Three quarks of masses 3/2, 3/2 and 2 with a Coulomb strength of 0.4

In the 3D continuum (ħ = 1), with no exchange symmetry imposed, H = p₁²/3 + p₂²/3 + p₃²/4 + Σ (rᵢⱼ − 0.4/rᵢⱼ). Bound the lowest energy E at zero total momentum.

Final and intermediate bounds are rounded outwards (lower ones down, upper ones up), with their coefficients rounded in the safe direction. Gaps come from the printed numbers.

1. Sharing the kinetic energy. Each of these momenta is conjugate to its pair's separation, and is squared using p₁ + p₂ + p₃ = 0:
k₁₂ = p₁/2 − p₂/2, k₁₂² = p₁²/2 + p₂²/2 − p₃²/4
k₁₃ = 0.54p₁ − 0.46p₃, k₁₃² = 0.54p₁² − 0.2484p₂² + 0.46p₃²
k₂₃ = 0.54p₂ − 0.46p₃, k₂₃² = −0.2484p₁² + 0.54p₂² + 0.46p₃²
The kinetic energy is at least 0.439k₁₂² + 0.39k₁₃² + 0.39k₂₃², term by term:
p₁²: (1/2)·0.439 + 0.54·0.39 − 0.2484·0.39 ≤ 1/3
p₂²: (1/2)·0.439 − 0.2484·0.39 + 0.54·0.39 ≤ 1/3
p₃²: −(1/4)·0.439 + 0.46·0.39 + 0.46·0.39 ≤ 1/4

2. The pairs. H is at least the sum of three pair Hamiltonians, each its ak² plus its potential. If φu > 0 and Q = r(h − ε)(φu)/φ ≥ 0, then h ≥ ε, by Barta's inequality. The polynomial u is the series solution of Q = 0, cut off and rounded down.
As 0.439 ≥ 1/2.28, pair 12 is at least h/2.28, with h = −∇² − 0.912/r + 2.28r.
ε = 2.88, φ = exp(−2.7r): Q = −ru″ − (2 − 5.4r)u′ + (4.488 − 10.17r + 2.28r²)u.
Then u = 1 + 2.244r + 2.003r² + 0.8400r³ gives Q ≥ 0.000672r + 0.000384r² + 2.1237r³ − 3.9760r⁴ + 1.9152r⁵ ≥ 0, as 3.9760² ≤ 4·2.1237·1.9152.
As 0.39 ≥ 1/2.57, pairs 13 and 23 are each at least h/2.57, with h = −∇² − 1.028/r + 2.57r.
ε = 3.01, φ = exp(−2.9r): Q = −ru″ − (2 − 5.8r)u′ + (4.772 − 11.42r + 2.57r²)u.
Then u = 1 + 2.38r + 2.29r² + 1.07r³ gives Q ≥ 0.012 + 0.00136r + 0.04228r² + 3.688r³ − 6.335r⁴ + 2.749r⁵ ≥ 0, as 6.335² ≤ 4·3.688·2.749.
So E ≥ 2.88/2.28 + 3.01/2.57 + 3.01/2.57 ≥ 3.605.

3. A Gaussian. Take ψ = exp(−(3r₁₂² + 4r₁₃² + 4r₂₃²)/2), and read its coefficients as conductances, with Laplacian
L = [7, −3, −4; −3, 7, −4; −4, −4, 8].
With node 3 grounded, its inverse is [7, 3; 3, 7]/40.
The resistances Rᵢⱼ are 8 (12), 7 (13) and 7 (23), over 40. Each component of rᵢⱼ has the variance Rᵢⱼ/2, so ⟨r⟩ = 2√(R/π) and ⟨1/r⟩ = 2/√(πR), while ⟨pᵢ²⟩ = 3Lᵢᵢ/2. The kinetic energy is (3/4)(7/(3/2) + 7/(3/2) + 8/2) = 10, Σ⟨1/r⟩ = 2√(40/π)·(1/√8 + 1/√7 + 1/√7) ≥ 7.9178, and Σ⟨r⟩ = 2(√8 + √7 + √7)/√(40π) ≤ 1.4487.

4. The upper bound. Stretching that state by t gives ⟨H⟩ ≤ 10/t² + 1.4487t − 3.1671/t. At t = 2.1, E ≤ 3.802.

Result: 3.605 ≤ E ≤ 3.802. The gap is 8.7% of the trial state's kinetic energy, 10/2.1² ≈ 2.27. Exact pair levels, which guided each ε, would give 3.715, and a basis of Gaussians gives 3.745 (both uncertified).

Second case. With no exchange symmetry imposed, H = p₁²/3 + p₂²/3 + p₃²/4 + Σ (rᵢⱼ − 0.6/rᵢⱼ).

1. Sharing the kinetic energy.
k₁₂ = p₁/2 − p₂/2, k₁₂² = p₁²/2 + p₂²/2 − p₃²/4
k₁₃ = 0.55p₁ − 0.45p₃, k₁₃² = 0.55p₁² − 0.2475p₂² + 0.45p₃²
k₂₃ = 0.55p₂ − 0.45p₃, k₂₃² = −0.2475p₁² + 0.55p₂² + 0.45p₃²
The kinetic energy is at least 0.427k₁₂² + 0.396k₁₃² + 0.396k₂₃², term by term:
p₁²: (1/2)·0.427 + 0.55·0.396 − 0.2475·0.396 ≤ 1/3
p₂²: (1/2)·0.427 − 0.2475·0.396 + 0.55·0.396 ≤ 1/3
p₃²: −(1/4)·0.427 + 0.45·0.396 + 0.45·0.396 ≤ 1/4

2. The pairs.
As 0.427 ≥ 1/2.35, pair 12 is at least h/2.35, with h = −∇² − 1.41/r + 2.35r.
ε = 2.29, φ = exp(−2.9r): Q = −ru″ − (2 − 5.8r)u′ + (4.39 − 10.7r + 2.35r²)u.
Then u = 1 + 2.195r + 1.944r² + 0.8290r³ gives Q ≥ 0.00305r + 0.00006r² + 2.4213r³ − 4.3019r⁴ + 1.9481r⁵ ≥ 0, as 4.3019² ≤ 4·2.4213·1.9481.
As 0.396 ≥ 1/2.53, pairs 13 and 23 are each at least h/2.53, with h = −∇² − 1.518/r + 2.53r.
ε = 2.30, φ = exp(−3r): Q = −ru″ − (2 − 6r)u′ + (4.482 − 11.3r + 2.53r²)u.
Then u = 1 + 2.241r + 2.031r² + 0.8901r³ gives Q ≥ 0.004162r + 0.000442r² + 2.7306r³ − 4.9197r⁴ + 2.2519r⁵ ≥ 0, as 4.9197² ≤ 4·2.7306·2.2519.
So E ≥ 2.29/2.35 + 2.30/2.53 + 2.30/2.53 = 7219/2585 ≥ 2.792.

3. A Gaussian. As in the last case.

4. The upper bound. Stretching that state by t gives ⟨H⟩ ≤ 10/t² + 1.4487t − 4.7506/t. At t = 1.95, E ≤ 3.019.

Result: 2.792 ≤ E ≤ 3.019. The gap is 8.6% of the trial state's kinetic energy, 10/1.95² ≈ 2.63. Exact pair levels would give 2.875, and a basis of Gaussians gives 2.923 (both uncertified).